Bounds from concavity in the attractive Hubbard model on a two-dimensional net with four-rings and four sites per cell at n = 3/4

Spin-½ electrons move on an infinite two-dimensional lattice with sites A, B, C and D in each cell. Each cell's bonds, with the far end's cell offset in brackets, are of five types:
  α: A–B, B–D(0,1)
  β: A–D
  γ: B–C, B–C(1,1)
  δ: C–D, A–C(1,0)
  ζ: C–C(0,1)
Coordination numbers are 3 for A and D, 4 for B, and 6 for C.

  H = −Σ_bonds t T_ij + Σ_sites U d_i,

with T_ij = Σ_σ (c†_iσ c_jσ + h.c.), n_i = n_i↑ + n_i↓ and d_i = n_i↑ n_i↓. Here t = 1 and U = −8. There are n = 3/4 electrons per site, or 3 per cell, and e is the ground-state energy per site. What do energy bounds at other values of U prove about w = ⟨∂H/∂U⟩ per site, in any ground state at U = −8?

Bounds on e and w are rounded outwards (lower ones down, upper ones up), and a tiny safety margin can shift even round values. Gaps come from the printed numbers.

Here w = 0.5⟨d_i on A and D⟩ + 0.25⟨d_i on B⟩ + 0.25⟨d_i on C⟩, averaged over equivalent terms. The ground state at U = −8 is a trial state at any other U, so e(U) ≤ e(−8) + (U + 8)w. A lower bound at a larger U therefore limits w from below, and one at a smaller U from above.

Lower bounds come from Anderson's argument. In a symmetry-averaged state equivalent terms have equal means, so one cell of H − μ Σ n_i has the same mean as any cluster operator h with the same total coefficient for each type of term. That mean is at least the lowest level of h over all particle numbers, or the sum of these if several clusters share h. The equivalent sites are A ~ D. The coefficients are optimized on the sites A00 B00 C00 D00 (I) and A00 B00 C10 C11 (II), and then on B00 C00 A01 B01 C01 D01 C11 C12, there with T_ij and S_i·S_j allowed on further pairs (S_i the spin at i), in 5 s a point. Sites are named by position, so B10 is site B of cell (1,0). Upper bounds are from mean-field states or strips in matrix-product states of bond dimension up to 64. The gap between the two is given relative to the energy that the upper bound gains over uncorrelated sites, filled at random so as to minimize just the on-site terms.

At U = −8, with sites numbered from 1 as listed, the coefficients on four sites, at μ = −4.28, round to
  h on I = −0.66 T_12 − T_14 − 0.64 T_23 − 0.92 T_34 − 3.15 d_1 − 6.3 d_4 − 2.3 d_2 − 1.83 d_3 + 1.73 n_1 + 3.35 n_4 + 1.2 n_2 + 0.98 n_3.
  h on II = −1.34 T_12 − 1.36 T_24 − 1.08 T_13 − T_34 − 6.55 d_1 − 5.7 d_2 − 1.4 d_3 − 4.77 d_4 + 3.48 n_1 + 3.08 n_2 + 0.8 n_3 + 2.5 n_4.
With 0, 1, 2, … electrons the lowest levels are about 0.00, 0.01, −1.191, −0.45, −1.194, −0.24, −0.76, 0.77, 0.94 on I; 0.00, −0.24, −1.932, −1.17, −1.932, −0.87, −1.29, 0.80, 1.30 on II. The proved minima give e ≥ [−1.1938 − 1.9324 − 4.28 × 3]/4 ≥ −3.992.

At U = −16, the coefficients on four sites, at μ = −8.32, round to
  h on I = −0.57 T_12 − T_14 − 0.56 T_23 − 0.91 T_34 − 4.02 d_1 − 13.21 d_4 − 5.54 d_2 − 2.41 d_3 + 2.17 n_1 + 6.81 n_4 + 2.82 n_2 + 1.28 n_3.
  h on II = −1.43 T_12 − 1.44 T_24 − 1.09 T_13 − T_34 − 14.77 d_1 − 10.46 d_2 − 1.67 d_3 − 11.92 d_4 + 7.66 n_1 + 5.5 n_2 + 0.95 n_3 + 6.09 n_4.
The levels are about 0.00, 0.87, −0.510, 0.65, −0.508, 0.84, −0.11, 1.68, 0.98 on I; 0.00, 0.55, −0.906, 0.06, −0.901, 0.45, −0.14, 1.88, 1.58 on II. The proved minima give e ≥ [−0.5097 − 0.9064 − 8.32 × 3]/4 ≥ −6.595. A separate certificate, not shown, has less rounded coefficients, and its own minima over all particle numbers give −6.593.

The table's other lower bounds, including all those on 8 sites, come from separate certificates that are not shown. Unless stated otherwise, what follows uses the better lower bound in each row.
U | lower bound, 4 sites | lower bound, 8 sites | upper bound | uncorrelated sites | gap
−32 | −12.316 | −12.205 | – | – | –
−24 | −9.414 | −9.270 | – | – | –
−16 | −6.593 | −6.396 | −6.223 | −6.000 | 78%
−12 | −5.249 | −5.012 | – | – | –
−8 | −3.992 | −3.715 | −3.412 | −3.000 | 74%
−6 | −3.415 | −3.130 | – | – | –
−4 | −2.885 | −2.615 | −2.256 | −1.500 | 47%
−2 | −2.411 | −2.184 | – | – | –
0 | −2.001 | −1.840 | – | – | –

The chords from U = −8 are:
  to −32: w ≤ (−3.412 + 12.205)/24 ≤ 0.367
  to −24: w ≤ (−3.412 + 9.270)/16 ≤ 0.367
  to −16: w ≤ (−3.412 + 6.396)/8 ≤ 0.373
  to −12: w ≤ (−3.412 + 5.012)/4 ≤ 0.400
  to −6: w ≥ (−3.130 + 3.412)/2 ≥ 0.141
  to −4: w ≥ (−2.615 + 3.412)/4 ≥ 0.199
  to −2: w ≥ (−2.184 + 3.412)/6 ≥ 0.204
  to 0: w ≥ (−1.840 + 3.412)/8 ≥ 0.196
So 0.204 ≤ w ≤ 0.367, from U = −2 and −24. The trial state has 0.334 (uncertified). With four sites the range is 0.176 to 0.371. The short chord to −6 is not the best, and over so small a step the gap 0.303 amounts to 0.15 in w.

At U = −16 the best chords go to −8 and −32: w ≥ (−3.715 + 6.223)/8 ≥ 0.313 and w ≤ (−6.223 + 12.205)/16 ≤ 0.374, against 0.362 in the trial state.
At U = −4 the best chords go to 0 and −12: w ≥ (−1.840 + 2.256)/4 ≥ 0.104 and w ≤ (−2.256 + 5.012)/8 ≤ 0.345, against 0.250 in the trial state.
These two ranges overlap, so they do not prove that w changes at all. Concavity also fills in the table: e(−7) is at least the average of −3.715 and −3.130, so at least −3.423, and at most −3.412 + 1 × (0.367) ≤ −3.045.